Two equal rooms joined by two doors

The hard box 0 < x < 24, 0 < y < 11 has a thin hard wall at x = 12, open for 1 < y < 2 and 5 < y < 9. Bound the lowest levels of the continuum −∇².

Bounds, including those on the lowest level's shift, are rounded outwards (lower ones down, upper ones up). Gaps and the shift come from the printed numbers.

Without the wall, the first levels are 697π²/69696 = 0.09870 and 265π²/17424 = 0.150106. With the doors shut, the first is 265π²/17424 = 0.150106. At energy E, the mode sin qy with q = mπ/11 has κ = √(q² − E), and with unit value at the wall and zero at both ends, its slope drops there by D = 2κ coth 12κ.

Weinstein's method lowers the levels by relaxing ψ = 0 on the wall to the single condition ∫gψ dy = 0. Take g = 2 on (0.75, 1), 2 on (2, 2.25), 3 on (2.25, 4.75), 12 on (4.75, 5), 9 on (9, 9.25) and 1 on (9.25, 11), so that G = ∫g sin qy dy = [2 cos(3q/4) − 2 cos(q) + 2 cos(2q) + cos(9q/4) + 9 cos(19q/4) − 12 cos(5q) + 9 cos(9q) − 8 cos(37q/4) − cos(11q)]/q. At E = 0.137:

m | κ | D | G | G²/D ≤
1 | 0.235442i | −1.4388 | 11.1128 | −85.83
2 | 0.4350 | 0.8701 | 5.235 | 31.50
3 | 0.7727 | 1.545 | 2.451 | 3.89
4 | 1.081 | 2.162 | −8.267 | 31.62
5 | 1.379 | 2.758 | 0.721 | 0.19
6 | 1.673 | 3.346 | 1.038 | 0.33
7 | 1.9646 | 3.929 | −0.016 | 0.01
8 | 2.2546 | 4.509 | −0.942 | 0.20
9 | 2.5436 | 5.087 | −1.879 | 0.70
10 | 2.832 | 5.664 | 5.042 | 4.49

The later terms add at most 12.29, for a total of at most −0.61. A negative total means that the constraint removes the one level below E, so λ₁ ≥ 0.137. From above, let ψ solve −∇²ψ = Eψ in each room. Across the doors it is piecewise linear, with 0 at the ends and 1 at 1.5, 4 at 5.5, 6 at 7 and 3 at 8.5. Its transform is F = [−2 sin(q) + 4 sin(3q/2) − 2 sin(2q) − 8 sin(5q) + 20/3 sin(11q/2) + 10/3 sin(7q) + 4 sin(17q/2) − 6 sin(9q)]/q². At E = 0.139:

m | κ | D | F | F²D ≤
1 | 0.23965i | −1.761 | 14.377 | −363.9
2 | 0.4327 | 0.8655 | −9.661 | 80.8
3 | 0.7714 | 1.543 | −3.482 | 18.8
4 | 1.080 | 2.160 | 8.935 | 172.5
5 | 1.3785 | 2.757 | −1.820 | 9.2
6 | 1.6725 | 3.345 | −1.755 | 10.4
7 | 1.964 | 3.928 | 0.479 | 1.0
8 | 2.254 | 4.508 | 0.3645 | 0.6
9 | 2.543 | 5.086 | 0.914 | 4.3
10 | 2.8316 | 5.663 | −1.750 | 17.4

The later terms add at most 44.0, for a total of at most −4.9. This has the sign of ∫|∇ψ|² − Eψ², so λ₁ ≤ 0.139. With several functions of each kind the sums become matrices, whose negative eigenvalues count the levels. The first row below starts afresh, with a constant g on each piece of wall and a single hat function in each door, and later rows subdivide these, most finely near the wall's tips. Levels that the first row already fixes to within 0.05% are left out.

functions g, ψ | λ₁ | λ₃ | λ₅ | λ₁'s gap/shift | time
3, 2 | 0.1338 to 0.1414 | 0.286 to 0.316 | 0.3877 to 0.3913 | 63% | 0.1 s
13, 8 | 0.13754 to 0.13846 | 0.3008 to 0.3043 | 0.3893 to 0.3899 | 7.6% | 0.2 s
25, 18 | 0.13782 to 0.13805 | 0.3019 to 0.3028 | 0.3895 to 0.3897 | 1.9% | 0.3 s
51, 38 | 0.137918 to 0.137942 | 0.3022 to 0.3024 | 0.3895 to 0.3896 | 0.20% | 0.5 s

The shift of λ₁ from the shut room is 0.01216 to 0.01219, and the table divides by the first. This shift is also the splitting from the lowest odd state, since that ignores the doors.